Li₃H⁹⁺ as an irregular planar cluster: a lower bound from the local energy of a combination of Slater functions

An electron moves around these fixed nuclei, with positions (x, y, z) in bohr:
  1: charge 1 at (−0.08, 0.47, 0)
  2: charge 3 at (−0.03, −0.16, 0)
  3: charge 3 at (−0.5, 0.04, 0)
  4: charge 3 at (0.53, 0.09, 0)
E is the ground-state energy. In atomic units, without the constant repulsion between the nuclei, H = −∇²/2 + V, where V is the sum over the nuclei of −(charge)/(distance from the nucleus). Write Δ for ∇².
A variational calculation with many Gaussians gives E ≈ −17.182 (computed). The task is to prove a lower bound without a basis set.

Terms that are alike share a coefficient, and are written as sums:
  Σ is over all the nuclei
  Σ_A is over nucleus 1
  Σ_B is over nucleus 2
  Σ_C is over nucleus 3
  Σ_K is over the pair (2, 3), 0.51 apart
  Σ_L is over the pair (1, 3), 0.60 apart
  Σ_M is over the pair (2, 4), 0.61 apart
  Σ_N is over the pair (1, 2), 0.63 apart
  Σ_O is over the pair (1, 4), 0.72 apart
  Σ_T is over the triple (1, 2, 3)
Inside a sum, a, b and d are the electron's distances from the first, second and third nucleus. So |∇a| = 1 and Δa = 2/a, and c = ∇a·∇b is the cosine of the angle between the directions to the two nuclei. Also r² = x² + y² + z².

For a positive function P, which may have cusps but no kink across a surface, the local energy of φ = P is
  W = Hφ/φ = V − ΔP/(2P).
For any state ψ, integration by parts gives ⟨ψ|H − W|ψ⟩ = ∫|∇ψ − ψ∇φ/φ|²/2 ≥ 0, so E ≥ inf W (Barta's inequality). If P is a linear combination of fixed functions, W ≥ a given bound is one linear constraint on the coefficients for each point, so the best bound comes from linear programs, and needs no integrals. Only a few constraints are active. Adding a multiple of f to P changes W at the rate ((V − W)f − Δf/2)/P. The sum of these rates, weighted by the active constraints' Lagrange multipliers, is the rate at which the best bound starts to change, so it gives the coefficient's sign. The exception is an f that outgrows P far away, as a negative coefficient would then make P negative. Limits are for ε → 0⁺. Where W diverges, the constraint is that its leading coefficient is not negative, and the rates are those of that coefficient. The rates use the printed coefficients. Multipliers and optimized values are only computed. The multipliers add up to 1, apart from those where W diverges, and negligible ones are left out. “Proved” means that P > 0 and W ≥ the bound were verified for all configurations by interval arithmetic on boxes, with 1/r as a coordinate far away, and with each pole bounded through its coefficient. Proved bounds are rounded down, and the gaps and their percentages come from the bounds and E as printed.

Far away, W tends to −k²/2 if P falls off as exp(−kr), so the bound can only approach E if k ≤ √(−2E) ≈ 5.86. Start with equal orbitals on all the nuclei, P = Σ(exp(−5a)). At a nucleus, W has a pole with coefficient 5/P minus the charge. For one nucleus of each kind:
  nucleus 1: P ≈ 1.119, coefficient 3.468
  nucleus 2: P ≈ 1.167, coefficient 1.284
  nucleus 3: P ≈ 1.133, coefficient 1.413
  nucleus 4: P ≈ 1.080, coefficient 1.630
No pole is negative, and E ≥ −24 is proved, which leaves a gap of 6.8 to the computed E. W is lowest at (−0.2, 0.04, 0), 0.26 from nucleus 2, which is constraint (1).

Each new term comes from a scan of simple ones, with exponents and constants sized from the variational calculation. Every candidate in turn is added, with all the coefficients roughly optimized, and is set aside if that fails or makes them very large. One of the rest is picked by how close its bound comes to the computed E, with a penalty for a long formula. The other candidates shown are sampled afterwards, favouring those that gain, but leaving out any that beat it or nearly tie. Pairs of the candidates shown are tried too, though some may be skipped. A pair is kept only if it looks clearly better than those tried that include the term picked and have no tiny coefficient. The search also tries dropping a term that it added earlier. These tries are reported only when they are adopted.

Round 1. About 190 candidates are tried for a term βf, including these:
  f = Σ_M(exp(−5a − 2.5b)), Δf = Σ_M((−10/a − 5/b + 31.25 + 25c) exp(−5a − 2.5b)).
  f = Σ_K(exp(−5a − 5b)), Δf = Σ_K((−10/a − 10/b + 50 + 50c) exp(−5a − 5b)).
  f = Σ_A(a exp(−10a)), Δf = Σ_A((2/a − 40 + 100a) exp(−10a)).
  f = Σ_L((a² − b²) exp(−10a)), Δf = Σ_L((−60a + 20b²/a + 100a² − 100b² + 40bc) exp(−10a)).
  f = Σ_A(exp(−5a)), Δf = Σ_A((25 − 10/a) exp(−5a)).
  f = Σ_B(a² exp(−5a)), Δf = Σ_B((6 − 30a + 25a²) exp(−5a)). It outgrows P far away, so β ≥ 0.
  f = exp(−10√(0.5 + r²)), Δf = (100r²/(0.5 + r²) + 10r²/((0.5 + r²)√(0.5 + r²)) − 30/√(0.5 + r²)) exp(−10√(0.5 + r²)).
With all the coefficients optimized again:
  f | rate at (1) | best β | bound
  Σ_M(exp(−5a − 2.5b)) | −0.31 | no gain (meaning under about 1% of what is left to gain)
  Σ_K(exp(−5a − 5b)) | 2.2 | 0.31 | −23.5
  Σ_A(a exp(−10a)) | −0.12 | −6.2 | −23.2
  Σ_L((a² − b²) exp(−10a)) | 0.13 | 1.2 | −23.8
  Σ_A(exp(−5a)) | −0.88 | −0.79 | −23.3
  Σ_B(a² exp(−5a)) | −0.081 | no gain
  exp(−10√(0.5 + r²)) | 0.012 | 650 | −21.6
Keep exp(−10√(0.5 + r²)), so that P = Σ(exp(−5a)) + β exp(−10√(0.5 + r²)).
With β = 600, E ≥ −21.7 is proved, which leaves a gap of 4.5.
At the optimum, the active constraint is:
  (1) (−0.33, −0.03, 0), 0.18 from nucleus 3: multiplier 1

Round 2. About 190 candidates are tried for a term γf, including these:
  f = Σ_B(a³ exp(−5a)), Δf = Σ_B((12a − 40a² + 25a³) exp(−5a)). It outgrows P far away, so γ ≥ 0.
  f = Σ_K(exp(−2.5a − 2.5b)), Δf = Σ_K((−5/a − 5/b + 12.5(1 + c)) exp(−2.5a − 2.5b)).
  f = Σ_C(exp(−15a)), Δf = Σ_C((225 − 30/a) exp(−15a)).
  f = Σ_O((a − b)² exp(−2.5a − 2.5b)), Δf = Σ_O((4(a − b)/a − 5(a − b)²/a − 4(a − b)/b − 5(a − b)²/b + 4(1 − c) + 12.5(1 + c)(a − b)²) exp(−2.5a − 2.5b)).
  f = Σ_T((a + b + d) exp(−1.7a − 1.7b − 1.7d)).
With all the coefficients optimized again:
  f | rate at (1) | best γ | bound
  Σ_B(a³ exp(−5a)) | −0.12 | no gain
  Σ_K(exp(−2.5a − 2.5b)) | 3.7 | 0.67 | −20.0
  Σ_C(exp(−15a)) | −2.8 | −0.11 | −21.3
  Σ_O((a − b)² exp(−2.5a − 2.5b)) | −0.049 | −4.1 | −21.4
  Σ_T((a + b + d) exp(−1.7a − 1.7b − 1.7d)) | −0.21 | −0.26 | −21.6
Keep Σ_K(exp(−2.5a − 2.5b)), so that P = Σ(exp(−5a)) + β exp(−10√(0.5 + r²)) + γ Σ_K(exp(−2.5a − 2.5b)).
With γ = 0.7 and β = 600, E ≥ −20.1 is proved, which leaves a gap of 2.9.
At the optimum, the active constraints are:
  (1) (0.34, −0.01, 0), 0.21 from nucleus 4: multiplier 0.56
  (2) (−0.33, 0.17, 0), 0.21 from nucleus 3: multiplier 0.25
  (3) (0.2, 0.03, 0.7), 0.76 from nucleus 2: multiplier 0.19

Round 3. So far k = 5. Try other values in P = Σ(exp(−ka)) + β exp(−10√(0.5 + r²)) + γ Σ_K(exp(−0.5ka − 0.5kb)), optimizing the coefficients for each:
  k = 4.2: −21.47
  k = 4.6: −20.25
  k = 5: −19.98
  k = 5.5: −21.15
  k = 5.8: −22.14
So k stays at 5.

Round 4. About 190 candidates are tried for a term δf, including these:
  f = Σ_N((a + b) exp(−2.5a − 2.5b)), Δf = Σ_N((2/a − 5(a + b)/a + 2/b − 5(a + b)/b − 10(1 + c) + 12.5(1 + c)(a + b)) exp(−2.5a − 2.5b)). It outgrows P far away, so δ ≥ 0.
  f = x² exp(−10√(0.1 + r²)), Δf = (2 + 100r²x²/(0.1 + r²) + 10r²x²/((0.1 + r²)√(0.1 + r²)) − 70x²/√(0.1 + r²)) exp(−10√(0.1 + r²)).
  f = Σ_M(exp(−2.5a − 2.5b)), Δf = Σ_M((−5/a − 5/b + 12.5(1 + c)) exp(−2.5a − 2.5b)).
  f = Σ_C(a exp(−5a)), Δf = Σ_C((2/a − 20 + 25a) exp(−5a)). It outgrows P far away, so δ ≥ 0.
With all the coefficients optimized again:
  f | rates at (1), (2), (3) | weighted sum | best δ | bound
  Σ_N((a + b) exp(−2.5a − 2.5b)) | −0.22, −0.087, 2.1 | 0.25 | no gain
  x² exp(−10√(0.1 + r²)) | 0.038, 0.018, −0.0030 | 0.025 | 26 | −19.52
  Σ_M(exp(−2.5a − 2.5b)) | 3.0, −0.37, 0.91 | 1.8 | 3.1 | −19.08
  Σ_C(a exp(−5a)) | −0.14, 0.43, 0.34 | 0.094 | no gain
Keep Σ_M(exp(−2.5a − 2.5b)), so that P = Σ(exp(−5a)) + β exp(−10√(0.5 + r²)) + γ Σ_K(exp(−2.5a − 2.5b)) + δ Σ_M(exp(−2.5a − 2.5b)).
With δ = 3, γ = 5 and β = 200, E ≥ −19.12 is proved, which leaves a gap of 1.9.

Round 5. About 190 candidates are tried for a term ηf, including these:
  f = Σ_O(exp(−2.5a − 5b)), Δf = Σ_O((−5/a − 10/b + 31.25 + 25c) exp(−2.5a − 5b)).
  f = Σ_L((a − b)² exp(−2.5a − 2.5b)), Δf = Σ_L((4(a − b)/a − 5(a − b)²/a − 4(a − b)/b − 5(a − b)²/b + 4(1 − c) + 12.5(1 + c)(a − b)²) exp(−2.5a − 2.5b)).
  f = Σ_N(ab exp(−2.5a − 2.5b)), Δf = Σ_N((2a/b + 2b/a − 5a(2 + c) − 5b(2 + c) + 2c + 12.5ab(1 + c)) exp(−2.5a − 2.5b)). It outgrows P far away, so η ≥ 0.
  f = Σ_N((a − b) exp(−5a)), Δf = Σ_N((2/a − 2/b − 20 + 10b/a + 25a − 25b + 10c) exp(−5a)).
  f = Σ_N(exp(−2.5a − 2.5b)), Δf = Σ_N((−5/a − 5/b + 12.5(1 + c)) exp(−2.5a − 2.5b)).
With all the coefficients optimized again:
  f | best η | bound
  Σ_O(exp(−2.5a − 5b)) | 0.67 | −18.98
  Σ_L((a − b)² exp(−2.5a − 2.5b)) | −2.2 | −18.56
  Σ_N(ab exp(−2.5a − 2.5b)) | no gain
  Σ_N((a − b) exp(−5a)) | 1.0 | −18.47
  Σ_N(exp(−2.5a − 2.5b)) | 1.6 | −18.88
Keep Σ_N((a − b) exp(−5a)), so that P = Σ(exp(−5a)) + β exp(−10√(0.5 + r²)) + γ Σ_K(exp(−2.5a − 2.5b)) + δ Σ_M(exp(−2.5a − 2.5b)) + η Σ_N((a − b) exp(−5a)).
With η = 1, δ = 2, γ = 3 and β = 160, E ≥ −18.5 is proved, which leaves a gap of 1.3.

In all, P = Σ(exp(−5a)) + 160 exp(−10√(0.5 + r²)) + 3 Σ_K(exp(−2.5a − 2.5b)) + 2 Σ_M(exp(−2.5a − 2.5b)) + Σ_N((a − b) exp(−5a))
gives E ≥ −18.5. The gap is 7.7% of the binding energy, −E.